Two proposed lower bounds for masses 3/2, 1 and 1 and charges −1, −1/2 and 8

In the 3D continuum (ħ = 1), three particles with masses 3/2, 1 and 1 and charges −1, −1/2 and 8 have
H = p₁²/3 + p₂²/2 + p₃²/2 + 1/(2r₁₂) − 8/r₁₃ − 4/r₂₃.
E is the bottom of the spectrum at zero total momentum, with no exchange symmetry imposed.
Test these claims.
(a) With reduced masses the bare state is exp(−4.8r₁₃ − 2r₂₃), where ⟨r₁₂⟩ ≤ 0.8267. Bazley's projection gives E ≥ −23.2 + min((1/2)/0.8267, 3).
(b) p₃² = (p₁ + p₂)² ≤ 2p₁² + 2p₂² decouples the particles, with masses 3/8 and 1/3. Dropping the repulsion, E ≥ −(3/8)·8²/2 − (1/3)·4²/2.

Final and intermediate bounds are rounded outwards (lower ones down, upper ones up), with their coefficients rounded in the safe direction and the masses around a fixed centre up. The gap comes from the printed bounds.

1. A trial state. Any state's mean energy bounds E from above. Put r₁₂ = x + y, r₁₃ = x + z, r₂₃ = y + z, with volume r₁₂r₁₃r₂₃ dx dy dz. For the weight exp(−αx − βy − γz), let Π = αβγ. In units of 1/Π³, the overlap (the integral of 1) is 2(α + β + γ)(αβ + αγ + βγ) − 4Π, and the integral of 1/r₁₂ is 2α²β² + (α + β + γ)Π. By parts, ψ = e^(−F) has ⟨p²⟩ = ⟨∇²F⟩/2. Take ψ = exp(−r₁₂ − 5r₁₃ − 3r₂₃/2).
ψ² has (α, β, γ) = (12, 5, 13), Π = 780 and overlap 2·30·281 − 4·780 = 13740. 1/r₁₂ gives 2·60² + 23400 = 30600, 1/r₁₃ gives 2·156² + 23400 = 72072 and 1/r₂₃ gives 2·65² + 23400 = 31850.
Then p₁² gives 30600 + 5·72072 = 390960, p₂² gives 30600 + (3/2)·31850 = 78375 and p₃² gives 5·72072 + (3/2)·31850 = 408135. The kinetic energy is (1/3)·390960 + (1/2)·78375 + (1/2)·408135 = 373575 and the net attraction is −(1/2)·30600 + 8·72072 + 4·31850 = 688676.
Multiplying the exponents by λ gives ⟨H⟩ ≤ 27.1889λ² − 50.1219λ. At λ ≈ 0.9217, E ≤ −50.1219²/(4·27.1889) ≤ −23.099.

2. A bound that holds. Since p₃² = (p₁ + p₂)² = 0.27p₁² − 27p₂²/73 + (100/73)(0.73p₁ + p₂)², the kinetic energy is at least that of masses 1.07 and 1.59 around a fixed centre. Without 1/(2r₁₂) the ground state is exp(−8.56r₁₃ − 6.36r₂₃), at −34.24 − 12.72 = −46.96, and the next level is 9.54 higher. The bare ground state has ⟨r₁₂⟩ = 3/17.12 + 3/12.72 − (3·8.56² + 7·8.56·6.36 + 3·6.36²)/(2·14.92³) ≤ 0.3024, so by Cauchy–Schwarz 1/(2r₁₂) is at least (1/2)/0.3024 times its projector. That lifts this one state and leaves the next level where it is.
E ≥ −46.96 + min((1/2)/0.3024, 9.54) ≥ −45.307.

3. The claims.
(a) comes to −22.596 (rounded down), and is false: the trial state lies at least 0.503 below it. That state isn't an eigenfunction without repulsion. The term p₁·p₂ takes both signs, and a correlated state can make it negative.
(b) comes to −14.667 (rounded down), and is false: the trial state lies at least 8.432 below it. That raises the kinetic energy, where a lower bound has to lower it.

Result: −45.307 ≤ E ≤ −23.099. The gap is 96.1% of the trial state's total binding, 23.099.